The mixture A₅B₂C₂ in a one-dimensional trap, with contact forces

Five bosons A of mass 2, two bosons B of mass 1 and two bosons C of mass 2 move in ℝ, each with p²/2m + ½mx² (ħ = ω = 1). A pair at distance r has V = 0.25δ(r) for AA, V = −0.5δ(r) for AB, V = −δ(r) for AC, V = 0.25δ(r) for BB, V = −0.25δ(r) for BC and V = 0.5δ(r) for CC. E is the ground-state energy.

Bounds, including those on the pairs' levels, are rounded outwards (lower ones down, upper ones up). The gap and percentages come from the printed numbers.

The total mass is 10 + 2 + 4 = 16. Post's identity makes H − 1/2 a sum of pair terms ½wp² + ½kr² + V, with k = mm′/16 and w = (m + m′)²/(16mm′). For gδ(r) the lowest level is η√(wk), where 2Γ(¾ − η/2)/Γ(¼ − η/2) = −γ and γ = g/(w³k)^¼.
pair | number | k | w | √(wk) | γ | η | level ≥
AA | 10 | 1/4 | 1/4 | 0.2500 | 1.000 | 0.8927 | 0.2231
AB | 10 | 1/8 | 9/32 | 0.1875 | −2.17732 | −2.3208 | −0.4352
AC | 10 | 1/4 | 1/4 | 0.2500 | −4.000 | −7.9845 | −1.9962
BB | 1 | 1/16 | 1/4 | 0.1250 | 1.414 | 0.9874 | 0.1234
BC | 4 | 1/8 | 9/32 | 0.1875 | −1.0887 | −0.4499 | −0.0844
CC | 1 | 1/4 | 1/4 | 0.2500 | 2.000 | 1.0839 | 0.2709
So E ≥ 0.5 + 10 × 0.2231 − 10 × 0.4352 − 10 × 1.9962 + 0.1234 − 4 × 0.0844 + 0.2709 = −21.5263.

The internal kinetic energy of A₅, B₂ and C₂ can be reshared, since any normalized mix of pᵢ − P/N, pⱼ − P′/N′ and two species' relative momentum is conjugate to r, with P and P′ their total momenta. A share s from N bosons of total mass M gives like pairs w = 4s/M, and n unlike pairs √w = Σ√(s(N − 1)²/Mn) + √((M + M′)²/16MM′n). A gives 0.058 (was 5/8) to AA, 0.152 (was 1/8) to AB and 0.79 (was 1/4) to AC; B gives 0.854 (was 5/8) to AB, 0.014 (was 1/8) to BB and 0.132 (was 1/4) to BC; C gives 0.955 (was 5/8) to AC, 0.028 (was 1/8) to BC and 0.017 (was 1/4) to CC (0.31 s to optimize).
pair | w, rounded down | √(wk) | γ | η | level ≥
AA | 0.058 × 2/5 ≥ 0.023200 | 0.07616 | 5.948 | 1.3252 | 0.1009
AB | [√(0.152 × 4/25) + √(0.854 × 1/20) + √(9/200)]² ≥ 0.33030 | 0.20319 | −1.930017 | −1.80117 | −0.3660
AC | [√(0.79 × 4/25) + √(0.955 × 1/40) + √(49/1600)]² ≥ 0.46928 | 0.34252 | −2.494256 | −3.07200 | −1.0523
BB | 0.014 × 2 ≥ 0.028000 | 0.04183 | 7.305 | 1.3551 | 0.0566
BC | [√(0.132 × 1/8) + √(0.028 × 1/16) + √(9/128)]² ≥ 0.18961 | 0.15395 | −1.463243 | −0.97477 | −0.1501
CC | 0.017 × 1 ≥ 0.017000 | 0.06519 | 15.02 | 1.4269 | 0.0930
Now E ≥ 0.5 + 10 × 0.1009 − 10 × 0.3660 − 10 × 1.0523 + 0.0566 − 4 × 0.1501 + 0.0930 = −13.1248.

From above take exp(−½Σar²), with a = 0.34 for AA, 0.5 for AB, 1.5 for AC, 0.035 for BB, 0.42 for BC and 0.14 for CC. A pair has ⟨r²⟩ = (1/2)R and ⟨δ⟩ = 1/√(πR), where R is its resistance in a network of conductances a. Modes within A have stiffness 5 × 0.34 + 2 × 0.5 + 2 × 1.5 = 5.7, within B have stiffness 5 × 0.5 + 2 × 0.035 + 2 × 0.42 = 3.41 and within C have stiffness 5 × 1.5 + 2 × 0.42 + 2 × 0.14 = 8.62. Energies are rounded up.
pair | R | (1/4)a(1/m + 1/m′) | (1/4)kR | ⟨V⟩ | all such pairs
AA | 2/5.7 ≈ 0.3509 | 0.0850 | 0.0220 | 0.2382 | 3.4520
AB | (4/5)/5.7 + (1/2)/3.41 + 1/6.511 ≈ 0.4406 | 0.1875 | 0.0138 | −0.4249 | −2.2360
AC | (4/5)/5.7 + (1/2)/8.62 + 1/16.257 ≈ 0.25987 | 0.3750 | 0.0163 | −1.1067 | −7.1540
BB | 2/3.41 ≈ 0.5865 | 0.0175 | 0.0092 | 0.1842 | 0.2109
BC | (1/2)/3.41 + (1/2)/8.62 + 1/5.430 ≈ 0.3888 | 0.1575 | 0.0122 | −0.2262 | −0.2260
CC | 2/8.62 ≈ 0.23202 | 0.0350 | 0.0146 | 0.5857 | 0.6353
With the centre of mass, E ≤ −4.8178.

So −13.1248 ≤ E ≤ −4.8178. The gap 8.3070 is 43% of the trial state's Σ|⟨V⟩| = 19.4, and resharing closed 50% of Post's. Gaussians of the unrounded widths overshoot the reshared levels by totals of 1.7583 for AA, 1.4233 for AB, 4.1336 for AC, 0.1487 for BB, 0.2321 for BC and 0.5256 for CC, leaving 0.0854 for the trial state's extra kinetic energy and rounding. Attraction wins, as E is below the free 4.5. Without the trap this state has internal energy −5.911 or less, so some of the atoms bind by themselves.

Changing only AB gives:
V for AB | A's share to AB | Post | reshared | upper
0.5δ(r) | 0.011 | −15.100 | −6.454 | 0.880
−0.25δ(r) | 0.047 | −18.019 | −9.691 | −2.892
−δ(r) | 0.386 | −34.929 | −22.512 | −9.855